A moment bootstrap for the Hubbard model on the two-leg ladder at n = 2/3

Spin-½ electrons move on an infinite one-dimensional lattice with sites A and B in each cell. Each cell's bonds, with the far end's cell offset in brackets, are of two types:
  α (legs): A–A(1), B–B(1), with t = 1
  β (rungs): A–B, with t = 1.5
Each site has three bonds.

  H = −Σ_bonds t T_ij + Σ_sites U d_i,

with T_ij = Σ_σ (c†_iσ c_jσ + h.c.), n_i = n_i↑ + n_i↓ and d_i = n_i↑ n_i↓. Here U = 5. There are n = 2/3 electrons per site, or 4/3 per cell, and e is the ground-state energy per site. Which families of operators raise the lower bound on e most?

Bounds on e are rounded outwards (lower ones down, upper ones up). Gaps and percentages come from the rounded bounds.

For any operators O_a, the matrix ⟨O_a† O_b⟩ is positive semidefinite. The expectation values (moments) of a ground state averaged over the symmetries of H obey this. So the least energy of all symmetric moments that do, and that have the given density, is a lower bound, which a sum of squares certifies. Sites are named by position, so B1 is site B of cell 1. The equation of motion
  [c↑(A1), H] = −[c↑(A0) + c↑(A2)] + 5 n↓(A1) c↑(A1) − 1.5 c↑(B1)
suggests which O to try.

Positive density matrices on single bonds, kept throughout, give e ≥ −1.9889. At that optimum the amplitudes g = ⟨c†_i↑ c_j↑⟩ around a site have Σg² = 3 × 0.3236² ≈ 0.314, above Pauli's limit ⟨n↑⟩(1 − ⟨n↑⟩) = 0.333 × 0.667 ≈ 0.222. Operators are taken from windows: those of radius 0 to 3, counted in bonds, around the sites A0 A1 hold 2, 6, 10 and 14 sites. Taking as O every c_i and c†_i in the largest window gives −1.5124. That optimum has Σg² = 3 × 0.219² ≈ 0.144. The site is empty, spin up, spin down or doubly occupied with probabilities 0.338, 0.329, 0.329 and 0.004, for which Cauchy–Schwarz allows 0.329(√0.338 + √0.004)² ≈ 0.137, so no state has these moments. Adding b_iσ = (2n_i,−σ − 1)c_iσ gives −1.3198. With windows of radius 0, 1, 2 and 3 this bound is −1.9889, −1.4091, −1.3257 and −1.3198.

Upper bounds come from trial states. Uncorrelated sites, filled at random so as to minimize just the on-site terms, have energy 0. A Hartree–Fock state in a tripled cell (local spins up to 0.23, hardly any net spin, densities that differ by up to 0.12 on equivalent sites) gives e ≤ −1.0214. Matrix-product states of bond dimension 16, 40 and 100 give e ≤ −1.1753, −1.1867 and −1.1896. A gap is the distance from a lower bound to −1.1896, relative to the energy 1.1896 gained over the uncorrelated sites.

Each round now tries every remaining family and keeps the best. One-site operators fill the window of radius 3, and the others that of radius 2, which has 12 bonds. Here a pair i, j is a bond; l is two bonds from i; ñ_i = n_i − 1; S is the spin. Adjoints and all spin components are included. The 4-site ρ is the density matrix of the sites A0 B0 A1 B1. A ground state also has ⟨[H, O]⟩ = 0, which is tried for number-conserving O of low degree whose equation needs no new moments. Trials above a size limit were skipped. Each entry is the rise of the rounded lower bound, in percent of the distance 0.1302 from −1.3198 to the upper bound, and 0 stands for anything under 0.05.
family | new moments at first | round 1 | round 2 | round 3 | round 4 | round 5 | round 6
{n_i, n_i², S_i, c†_i c_j} | 149 | 0.3 | 0 | 0.1 | 0.2 | 0 | 0.2
{c_i c_i, c_i c_j} | 57 | 0 | 0 | 0 | 0 | 0 | 0.2
ñ_i c_j | 105 | 13.1 | 4.1 | 2.8 | 2.8 | 1.5 | not tried
S_i c_j | 142 | 39.5 | kept | kept | kept | kept | kept
c†_i c_j c_j | 105 | 12.8 | 2.1 | 1.2 | 1.1 | 1.8 | kept
S_i S_j | 40 | 0 | 0 | 0 | 0 | 0 | 0
ñ_i ñ_j | 16 | 0 | 0 | 0 | 0 | 0 | 0
{c†_i b_j, b†_i b_j} | 336 | 3.0 | 0 | 0 | 0 | 0 | not tried
S_i b_j | 142 | 15.7 | 6.9 | 4.1 | kept | kept | kept
S_i c_l | 195 | 31.8 | 22.0 | kept | kept | kept | kept
S_i S_l | 58 | 0 | 0 | 0 | 0 | 0 | 0
4-site ρ | 275 | 37.7 | 14.6 | 3.6 | 3.9 | kept | kept
⟨[H, O]⟩ = 0 | 0 | no equations | no equations | no equations | no equations | 0 | 0
Most of what 4-site ρ offered in round 2 is also supplied by S_i c_l.

In the ladder each row adds to those above it. The last columns are some uncertified means at one optimum. Sums and limits use their unrounded values.
added | moments | largest matrix | seconds for this solve alone | lower bound | gap | d_i | T_ij on α | T_ij on β | S_i·S_j on α | S_i·S_j on β | Σg² | its Cauchy–Schwarz limit
bonds only | 18 | 4 | <0.1 | −1.9889 | 67% | 0.055 | 1.295 | 1.295 | −0.167 | −0.167 | 0.314 | 0.205
c_i | 30 | 14 | <0.1 | −1.5124 | 27% | 0.004 | 0.876 | 0.876 | −0.244 | −0.244 | 0.144 | 0.137
b_i | 54 | 28 | <0.1 | −1.3198 | 11% | 0.023 | 0.672 | 1.019 | −0.250 | −0.248 | 0.121 | 0.174
S_i c_j | 196 | 52 | 0.1 | −1.2684 | 6.6% | 0.034 | 0.658 | 1.042 | −0.062 | −0.186 | 0.122 | 0.187
S_i c_l | 504 | 80 | 0.7 | −1.2397 | 4.2% | 0.036 | 0.670 | 1.003 | −0.058 | −0.164 | 0.119 | 0.190
S_i b_j | 884 | 104 | 2 | −1.2343 | 3.8% | 0.038 | 0.670 | 1.006 | −0.061 | −0.170 | 0.119 | 0.191
4-site ρ | 1113 | 104 | 3 | −1.2292 | 3.3% | 0.039 | 0.666 | 1.014 | −0.055 | −0.173 | 0.120 | 0.192
c†_i c_j c_j | 1374 | 128 | 5 | −1.2268 | 3.1% | 0.040 | 0.669 | 1.007 | −0.057 | −0.173 | 0.119 | 0.192
{c_i c_i, c_i c_j} | 1418 | 128 | 4 | −1.2265 | 3.1% | 0.039 | 0.665 | 1.011 | −0.056 | −0.176 | 0.119 | 0.192

From the bound −1.2265 after round 6, leaving out c_i costs 0.0846; b_i costs 0.0386; S_i c_j costs 0.0201; S_i c_l costs 0.0163; 4-site ρ costs 0.0063; S_i b_j costs 0.0039; c†_i c_j c_j costs 0.0027; {c_i c_i, c_i c_j} costs 0.0003.

The gap 0.0369 of the best bound splits among the terms of H by the difference of their uncertified means:
term | coefficient per site | mean in the bound | in the best trial state | part of the gap
d_i | 5 | 0.0395 | 0.0437 | 0.021
T_ij on α bonds | −1 | 0.6655 | 0.5366 | 0.129
T_ij on β bonds | −0.75 | 1.0111 | 1.1620 | −0.113

Result: −1.2265 ≤ e ≤ −1.1896, a gap of 3.1%. The best mean-field energy found, −1.0214, is too high by 0.1682 to 0.2051.